The anatomy of a DQG certificate for bromomethane (CH₃Br) with C–H at 1.9 Å, (12e, 10o)

The model geometry is C3v, with these bond lengths in Å: C–Br 1.93; each C–H 1.09. Angle: H1–C–H2 110°. From there C–H1, C–H2 and C–H3 are set to 1.9 Å, the pieces moving rigidly. H is the Coulomb Hamiltonian of 12 electrons in the 10 natural orbitals of a ¹A′ CASSCF/cc-pVDZ solution, with 16 inner orbitals (12 a′, 4 a″) kept full. This finite model is defined by its integrals in double precision, and its lower bounds say nothing about the continuum.

Orbitals (Cs labels; main atomic weights):
1 (a′), 2 (a″): Br 4p
3 (a′): σ(C–Br); Br 4p 48%, C 2s 37%
4 (a′): σ(C–H); C 2s 34%, H 1s 30%, C 2p 27%
5 (a′): σ(C–H1); C 2p 41%, H1 1s 38%
6 (a″): σ(C–H2, C–H3); H2/H3 1s 57%, C 2p 41%
7 (a′): σ*(C–H); H 1s 69%, C 2s 22%
8 (a′): σ*(C–H1); C 2p 55%, H1 1s 28%
9 (a″): σ*(C–H2, C–H3); C 2p 55%, H2/H3 1s 43%
10 (a′): σ*(C–Br); C 2p 47%, Br 4p 39%

The determinant Φ with occupations |2222220000⟩ lies at −2611.5748 hartree. E is H's lowest singlet eigenvalue, in millihartree (mEh) from there, and −E will be called the correlation energy. Which spin and symmetry blocks of the D, Q and G conditions carry the lower bound, and which squares hold its slack?

Energy bounds are rounded outwards (lower ones down, upper ones up). The gaps and percentages that follow come from the printed numbers, except the channels' shares in Φ and Ψ, which are rounded to add up to 100%.

⟨H⟩ is linear in the one- and two-electron density matrices (the moments), so its minimum under conditions that every state obeys is a lower bound, here certified in interval arithmetic. The minimizing moments are called the optimum. With annihilators a, occupations n = a†a and their total N, ⟨B†B⟩ ≥ 0 for any linear combination B of monomials aa (D), a†a† (Q) or a†a (G). The moments are spin-invariant, and obey the sum rules ⟨X(N − 12)⟩ = ⟨XS_z⟩ = 0 for X = 1 or a†a. So the 12 electrons form 21 singlet and 45 triplet pairs, and the 8 holes 10 and 18. The singlet operators are P(p,q) = (a_p↑a_q↓ + a_q↑a_p↓)/√2, P(p,p) = a_p↑a_p↓ and C(p,q) = (a†_p↑a_q↑ + a†_p↓a_q↓)/√2, and the triplets are represented by R(p,q) = a_p↑a_q↑ and M(p,q) = a†_p↑a_q↓. Each condition thus splits into a singlet and a triplet channel, which are matrices with a row for each operator.

Full CI (7,028 ¹A′ functions) gives a state Ψ with the leading weights |2222220000⟩ 0.735, |2221121100⟩ 0.028, |2221211010⟩ 0.028, |2222202000⟩ 0.022, |2222022000⟩ 0.022, |2222020200⟩ 0.020 and occupations 1.995, 1.995, 1.962, 1.885, 1.789, 1.789, 0.244, 0.149, 0.149, 0.044. Ψ proves E ≤ −204.0 and is numerically exact, so a lower bound's gap to that is its own slack. DQG gives E ≥ −240.3 in 2.6 s, a gap of 36.3 mEh, or 18% of the correlation energy.

The multipliers found write H − L = Σ w B†B, with L the bound and w ≥ 0 in mEh, up to the sum rules and the spin average. So in Φ the squares add up to −L = 240.3 mEh. These are the largest, with the leading terms of each normalized B (all such details are uncertified).
block | terms of B that annihilate Φ | its other terms | w | ⟨B†B⟩ in Φ | product
G singlet A′ | 0.52 C(3,10) − 0.30 C(4,10) − 0.24 C(5,8) + … | −0.18 C(1,1) − 0.18 C(2,2) + 0.17 C(4,4) − 0.13 C(8,5) + 0.13 C(9,6) + … | 948 | 0.072 | 68.3
G singlet A′ | 0.40 C(10,10) − 0.37 C(5,8) + 0.37 C(6,9) + … | 0.32 C(3,3) − 0.22 C(5,5) − 0.22 C(6,6) − 0.14 C(8,5) + 0.14 C(9,6) + … | 726 | 0.052 | 37.8
G singlet A′ | 0.44 C(7,8) + 0.42 C(5,7) − 0.39 C(4,5) + … | −0.24 C(5,5) + 0.24 C(6,6) + 0.13 C(7,5) − 0.07 C(8,5) − 0.07 C(9,6) + … | 663 | 0.028 | 18.6
G singlet A″ | 0.44 C(7,9) − 0.42 C(6,7) + 0.39 C(4,6) + … | −0.13 C(7,6) − 0.07 C(8,6) + 0.07 C(9,5) − 0.04 C(9,4) + … | 663 | 0.028 | 18.6
That is 60% of the sum.

In Ψ they add up to the gap, and the bound would be exact if every B annihilated Ψ. These are the largest there.
block | terms of B that annihilate Φ | its other terms | w | ⟨B†B⟩ in Ψ | product
Q singlet A′ | 0.61 P†(3,3) + 0.41 P†(3,4) + 0.36 P†(4,4) + … | 0.12 P†(8,8) + 0.12 P†(9,9) + 0.10 P†(10,10) + 0.05 P†(7,7) − 0.02 P†(7,10) | 301 | 0.010 | 3.01
G singlet A′ | 0.52 C(3,10) − 0.30 C(4,10) − 0.24 C(5,8) + … | −0.18 C(1,1) − 0.18 C(2,2) + 0.17 C(4,4) − 0.13 C(8,5) + 0.13 C(9,6) + … | 948 | 0.0030 | 2.84
G triplet A′ | 0.59 M(3,3) + 0.34 M(4,7) + 0.28 M(3,4) + … | 0.09 M(8,5) − 0.09 M(9,6) − 0.05 M(7,4) + 0.03 M(7,3) + 0.03 M(10,3) | 252 | 0.010 | 2.52
G singlet A′ | 0.40 C(10,10) − 0.37 C(5,8) + 0.37 C(6,9) + … | 0.32 C(3,3) − 0.22 C(5,5) − 0.22 C(6,6) − 0.14 C(8,5) + 0.14 C(9,6) + … | 726 | 0.0026 | 1.89
That is 28% of the sum.

Each channel's share of those two sums, over all its squares before rounding, and the bound without it:
channel | rows | in Φ | in Ψ | E ≥ without it | factor on the gap
D singlet | 55 | 7% | 11% | −246.1 | ×1.16
D triplet | 45 | < 1% | < 1% | −240.4 | ×1.00
Q singlet | 55 | 10% | 19% | −254.3 | ×1.39
Q triplet | 45 | < 1% | 4% | −243.2 | ×1.08
G singlet | 100 | 68% | 45% | −984 | ×21.5
G triplet | 100 | 15% | 21% | −249.0 | ×1.24

Without the G singlet, the optimum violates G, for example on orbitals 5 [σ(C–H1)], 6 [σ(C–H2, C–H3)], 8 [σ*(C–H1)] and 9 [σ*(C–H2, C–H3)]. Take B₁ = a†₉↑a₆↑, B₂ = a†₅↑a₈↑ and B₃ = a†₅↓a₈↓.
rounded mean of | Ψ | optimum
B₁†B₁ = n₆↑(1−n₉↑) = n₆↑ − n₆↑n₉↑ | 0.872 | 0.564
B₂†B₂ = (1−n₅↑)n₈↑ = n₈↑ − n₅↑n₈↑ | 0.052 | 0.151
B₃†B₃ = (1−n₅↓)n₈↓ = n₈↓ − n₅↓n₈↓ | 0.052 | 0.151
B₁†B₂ = a†₆↑a₉↑a†₅↑a₈↑ = a†₅↑a†₆↑a₉↑a₈↑ | 0.006 | 0.311
B₁†B₃ = a†₆↑a₉↑a†₅↓a₈↓ = a†₅↓a†₆↑a₉↑a₈↓ | 0.063 | 0.318
B₂†B₃ = a†₈↑a₅↑a†₅↓a₈↓ = −a†₅↓a†₈↑a₈↓a₅↑ | 0.004 | −0.032
For B = B₁ − B₂ − B₃, the last column gives ⟨B†B⟩ = 0.564 + 0.151 + 0.151 − 2×0.311 − 2×0.318 − 2×0.032 = −0.456, against 0.846 in Ψ.

Without the Q singlet, the optimum violates Q, for example on orbital 1 [Br 4p]. For B = a†₁↑a†₁↓, B†B = (1−n₁↑)(1−n₁↓) = 1 − n₁↑ − n₁↓ + n₁↑n₁↓ has the rounded mean 0.000 in Ψ, but −0.011 in that optimum.

Without the G triplet, the optimum violates G, for example on orbitals 4 [σ(C–H)], 5 [σ(C–H1)] and 6 [σ(C–H2, C–H3)]. Take B₁ = a†₄↑a₄↓, B₂ = a†₆↑a₆↓ and B₃ = a†₅↑a₅↓.
rounded mean of | Ψ | optimum
B₁†B₁ = (1−n₄↑)n₄↓ = n₄↓ − n₄↑n₄↓ | 0.039 | 0.023
B₂†B₂ = (1−n₆↑)n₆↓ = n₆↓ − n₆↑n₆↓ | 0.039 | 0.020
B₃†B₃ = (1−n₅↑)n₅↓ = n₅↓ − n₅↑n₅↓ | 0.039 | 0.020
B₁†B₂ = a†₄↓a₄↑a†₆↑a₆↓ = a†₄↓a†₆↑a₆↓a₄↑ | −0.017 | −0.014
B₁†B₃ = a†₄↓a₄↑a†₅↑a₅↓ = a†₄↓a†₅↑a₅↓a₄↑ | −0.017 | −0.014
B₂†B₃ = a†₆↓a₆↑a†₅↑a₅↓ = a†₅↑a†₆↓a₆↑a₅↓ | −0.018 | −0.019
For B = B₁ + B₂ + B₃, the last column gives ⟨B†B⟩ = 0.023 + 0.020 + 0.020 − 2×0.014 − 2×0.014 − 2×0.019 = −0.031, against 0.013 in Ψ.

Without the D singlet, the optimum violates D, for example on orbitals 6 [σ(C–H2, C–H3)] and 9 [σ*(C–H2, C–H3)]. Take B₁ = a₆↓a₆↑ and B₂ = a₉↓a₉↑.
rounded mean of | Ψ | optimum
B₁†B₁ = n₆↑n₆↓ | 0.856 | 0.855
B₂†B₂ = n₉↑n₉↓ | 0.034 | 0.031
B₁†B₂ = a†₆↑a†₆↓a₉↓a₉↑ | −0.149 | −0.181
In the last column the cross term's size exceeds the Cauchy–Schwarz limit √(0.855×0.031) = 0.163. For B = B₁ + 4B₂, ⟨B†B⟩ = 0.855 + 16×0.031 − 8×0.181 = −0.097, against 0.208 in Ψ.

Without the Q triplet, the optimum violates Q, for example on orbitals 1, 2 [Br 4p]. For B = a†₁↑a†₂↑, B†B = (1−n₁↑)(1−n₂↑) = 1 − n₁↑ − n₂↑ + n₁↑n₂↑ has the rounded mean 0.000 in Ψ, but −0.006 in that optimum.

Dropping a single symmetry block of G gives these lower bounds, and factors on the gap.
symmetry | rows | singlet | triplet
A′ | 58 | −970 (×21.1) | −248.6 (×1.23)
A″ | 42 | −258.3 (×1.50) | −241.8 (×1.04)